The transverse-field Ising model on a ring of 5 diamonds, at Γ = 1

With Pauli matrices on 15 sites, H = C − Γ Σ Xᵢ and C = Σ J ZᵢZⱼ over 25 bonds:
J = 1 on the path 1–2–…–15, 1–3, 1–14, 1–15, 2–4, 4–6, 5–7, 7–9, 8–10, 10–12, 11–13, 13–15
Bound the lowest energy E₀.

Bounds are rounded outwards (lower ones down, upper ones up), and the values g(b) are rounded down before they are summed. Errors come from the printed bounds.

C is least, −15, in 2 configurations, such as {1,4,7,10,13} down, which frustrates 2–3, 5–6, 8–9, 11–12, 14–15. So −15 − 15×1 = −30 ≤ E₀ ≤ −15. Give each site half of its bonds' energy, of size at most ½Σ|J|. Xᵢ anticommutes with that, so E₀ ≥ −10×√(1² + 1.5²) − 5×√(1² + 2²) ≥ −29.209. That ignores frustration. Sharing out only 0.45C, and bounding the rest by C's minimum, E₀ ≥ −0.55×15 − 10×√(1² + 0.675²) − 5×√(1² + 0.9²) ≥ −27.042.

No off-diagonal element is positive, so E₀ ≥ min Hψ/ψ over configurations, for any ψ > 0 (Barta). Take ψ = r^(C/2) with r = 0.707. If flipping site i raises C by 2bᵢ, then Hψ/ψ = Σ g(bᵢ) with g(b) = −b/2 − 0.707ᵇ, which is at least −2.25 at b = 4, −1.854 at 3, −1.5 at 2, −1.207 at 1, −1 at 0, −0.915 at −1, −1.001 at −2, −1.33 at −3, −2.003 at −4. The worst configuration at 7 of the 19 values of C:
C | configurations | down spins of the worst | Hψ/ψ
−15 | 2 | {1,4,7,10,13} | 5g(4) + 10g(1) ≥ −23.32
−13 | 20 | {1,2,4,7,10,13} | 3g(4) + g(3) + 2g(2) + 8g(1) + g(−1) ≥ −22.175
−11 | 160 | {1,2,4,5,7,10,13} | 2g(4) + 2g(3) + 2g(2) + 6g(1) + g(0) + 2g(−1) ≥ −21.28
−3 | 4960 | {2,5,6,8,9,11} | g(4) + 2g(3) + 2g(2) + 4g(1) + 2g(−1) + 2g(−2) + 2g(−3) ≥ −20.278
3 | 3960 | {1,2,4,7} | g(4) + g(3) + 2g(2) + 2g(1) + 5g(−1) + 2g(−3) + 2g(−4) ≥ −20.759
9 | 1380 | {1,4} | 2g(4) + 2g(1) + 4g(−1) + 4g(−3) + 3g(−4) ≥ −21.903
25 | 2 | {} | 10g(−3) + 5g(−4) ≥ −23.315
The other 12 values of C give at least −21.905, so Barta's bound is E₀ ≥ −23.32.

The eigenvector certifies −19.95922 ≤ E₀ ≤ −19.95921. It has mean X ≈ 0.63, and weight ≈ 0.15 on the 2 minima of C. Optimized Barta and Rayleigh bounds, with sizes counted after symmetry, and errors from that upper end relative to the 4.95921 that it gains below −15:
  log ψ ∝ C (1 parameter): −23.319 (68%) and −19.169 (16%)
  a weight per bond (2 parameters): −21.452 (30%) and −19.375 (12%)
  + ZᵢZⱼ at distance 2 (4 parameters): −20.650 (14%) and −19.765 (3.9%)
  + all ZᵢZⱼ (8 parameters): −20.448 (9.9%) and −19.898 (1.2%)
  + any function of each bᵢ (11 parameters, 0.1 s): −20.205 (5.0%) and −19.920 (0.79%)
Minimizing ⟨H⟩ subject only to ⟨O†O⟩ ≥ 0 needs no enumeration. It gives −20.635 (14%; 26 moments) with O spanned by 1 and single Paulis, −20.635 (14%; 52 moments) with bond ZZ too and −20.056 (2.0%; 280 moments, 1 s) with all bond strings.

The two simple lower bounds at other fields, each retuned, with wC shared out among the sites and the rest bounded by C's minimum:
Γ | w | anticommutation ≥ | r | Barta ≥ | E₀ ≤
0.25 | 0.1 | −18.02 | 0.496 | −16.32 | −15.34
3 | 1 | −51.57 | 0.8617 | −49.13 | −46.76
10 | 1 | −152.11 | 0.9526 | −151.44 | −150.59